Handy–Bessis bounds for a superconducting island with Josephson energy 2 cos φ + 15 cos 2φ − 15 sin 2φ

A superconducting island has H = 4n² + V in units of its charging energy e²/2C, with V = 2 cos φ + 15 cos 2φ − 15 sin 2φ. The phase φ has period 2π, and n = −i d/dφ counts Cooper pairs, with no cut-off. V has a local minimum of −22.0 at φ ≈ −1.99; a local minimum of −20.5 at φ ≈ 1.20; a local maximum of 19.4 at φ ≈ 2.74; a local maximum of 23.1 at φ ≈ −0.384. Bound the lowest level, E₀.

Bounds, including derived ones, are rounded outwards (lower ones down, upper ones up). Widths come from the printed numbers.

The lowest state has no node, so cₜ = ∫ψ cos tφ dφ and sₜ = ∫ψ sin tφ dφ are the moments of a positive measure. For a test function h, (H − E)h = R with
  R = −4h″ + (2 cos φ + 15 cos 2φ − 15 sin 2φ − E)h.
At E = E₀, ∫Rψ dφ = 0. Taking h = cos tφ and sin tφ gives
  7.5cₜ₊₂ + cₜ₊₁ + [4t² − E]cₜ + cₜ₋₁ + 7.5cₜ₋₂ − 7.5sₜ₊₂ + 7.5sₜ₋₂ = 0
  7.5cₜ₊₂ − 7.5cₜ₋₂ + 7.5sₜ₊₂ + sₜ₊₁ + [4t² − E]sₜ + sₜ₋₁ + 7.5sₜ₋₂ = 0
With c₀ = 1, in terms of E, c₁, s₁ and c₂,
  s₂ = (−E + 2c₁ + 15c₂)/15
  s₃ = (15 + E + 283c₁ − 15Ec₁ − 60s₁ + 15Es₁)/225
  c₃ = (−15 + E − 62c₁ + 15Ec₁ + 165s₁ + 15Es₁ − 30c₂)/225
  s₄ = (223 + 16E − E² − 40c₁ + 4Ec₁ − 2c₂)/225
  c₄ = (238E − 15E² − 926c₁ + 30Ec₁ − 330s₁ − 30Es₁ − 7170c₂ + 450Ec₂)/3375

Their Toeplitz matrix must be positive. Where that fails, some h has R > 0, which the integral above forbids at E₀. At E = −11,
  h = 3040 + 200 sin φ − 1700 cos 2φ + 1700 sin 2φ − 100 sin 3φ − cos 4φ − 400 sin 4φ
  h″ = −200 sin φ + 6800 cos 2φ − 6800 sin 2φ + 900 sin 3φ + 16 cos 4φ + 6400 sin 4φ
  R = 7940 + 3630 cos φ + 2450 sin φ + 2692.5 cos 2φ − 2607.5 sin 2φ − 201 cos 3φ − 1900 sin 3φ − 75 cos 4φ − 4600 sin 4φ − 751 cos 5φ − 1150 sin 5φ − 3007.5 cos 6φ − 2992.5 sin 6φ
R is positive, with minimum 170 at φ ≈ −2.00. As h > 0 too, the local energy E + R/h exceeds E, and E₀ > −11 (Barta).
At E = −8,
  h = −7600 + 2000 cos φ + 3300 sin φ + 5000 cos 2φ − 5200 sin 2φ − 1000 cos 3φ − 100 sin 3φ − cos 4φ + 1000 sin 4φ
  h″ = −2000 cos φ − 3300 sin φ − 20000 cos 2φ + 20800 sin 2φ + 9000 cos 3φ + 900 sin 3φ + 16 cos 4φ − 16000 sin 4φ
  R = 17700 − 2700 cos φ − 13600 sin φ − 507.5 cos 2φ − 107.5 sin 2φ + 749 cos 3φ + 1150 sin 3φ − 2572 cos 4φ − 4600 sin 4φ − 8251 cos 5φ + 7750 sin 5φ + 7492.5 cos 6φ + 7507.5 sin 6φ
R is positive, with minimum 250 at φ ≈ 1.67. Here h < 0, so the local energy E + R/h is below E, and E₀ < −8.
The table has the best bounds found as more moments are used, each with an exactly checked h. Diagonalization guides the search for E. The interval's width is relative to the first excitation energy, E₁ − E₀ ≈ 1.42.

moments up to | matrix size | E₀ | width | seconds
harmonic 2 | 3 | [−22.07, 23.21] | 32 | 0.03
harmonic 4 | 5 | [−14.68, 0.30] | 11 | 0.03
harmonic 6 | 7 | [−10.85, −8.36] | 1.8 | 0.04
harmonic 8 | 9 | [−10.13, −9.89] | 0.17 | 0.06
harmonic 10 | 11 | [−10.030, −10.019] | 0.0077 | 0.08
harmonic 12 | 13 | [−10.02476, −10.02443] | 2.3×10⁻⁴ | 0.1
harmonic 14 | 15 | [−10.0245983, −10.0245916] | 4.7×10⁻⁶ | 0.2
harmonic 16 | 17 | [−10.02459499, −10.02459488] | 7.7×10⁻⁸ | 0.2

E₀ is concave in the coefficient of sin 2φ in V, with slope ⟨sin 2φ⟩. The same method gives E₀ ≥ −10.2835136 at −15.5 and E₀ ≥ −9.7703308 at −14.5. The chords to E₀ ≤ −10.02459488 at −15 put ⟨sin 2φ⟩ in [0.5085, 0.5179], and diagonalization gives 0.5132.

Let E* be the lowest level for V = 2 cos φ + 15 cos 2φ − 7.5 sin 2φ. With test functions h,
  R = −4h″ + (2 cos φ + 15 cos 2φ − 7.5 sin 2φ − E)h
  7.5cₜ₊₂ + cₜ₊₁ + [4t² − E]cₜ + cₜ₋₁ + 7.5cₜ₋₂ − 3.75sₜ₊₂ + 3.75sₜ₋₂ = 0
  3.75cₜ₊₂ − 3.75cₜ₋₂ + 7.5sₜ₊₂ + sₜ₊₁ + [4t² − E]sₜ + sₜ₋₁ + 7.5sₜ₋₂ = 0
  s₂ = (−2E + 4c₁ + 30c₂)/15
  s₃ = (60 + 16E + 1108c₁ − 60Ec₁ + 195s₁ + 120Es₁ − 180c₂)/1125
  c₃ = (−120 + 8E − 1171c₁ + 120Ec₁ + 660s₁ + 60Es₁ − 240c₂)/1125
At E = −12,
  h = 2.5 − cos 2φ + sin 2φ
  h″ = 4 cos 2φ − 4 sin 2φ
  R = 18.75 + 4 cos φ + sin φ + 9.5 cos 2φ + 9.25 sin 2φ − cos 3φ + sin 3φ − 3.75 cos 4φ + 11.25 sin 4φ
R is positive, with minimum 1.4 at φ ≈ −1.79. Also h > 0, so E* > −12.
Moments up to harmonic 16 put E* in [−6.81568103, −6.81568099], and E* − E₀ in [3.20891385, 3.20891400].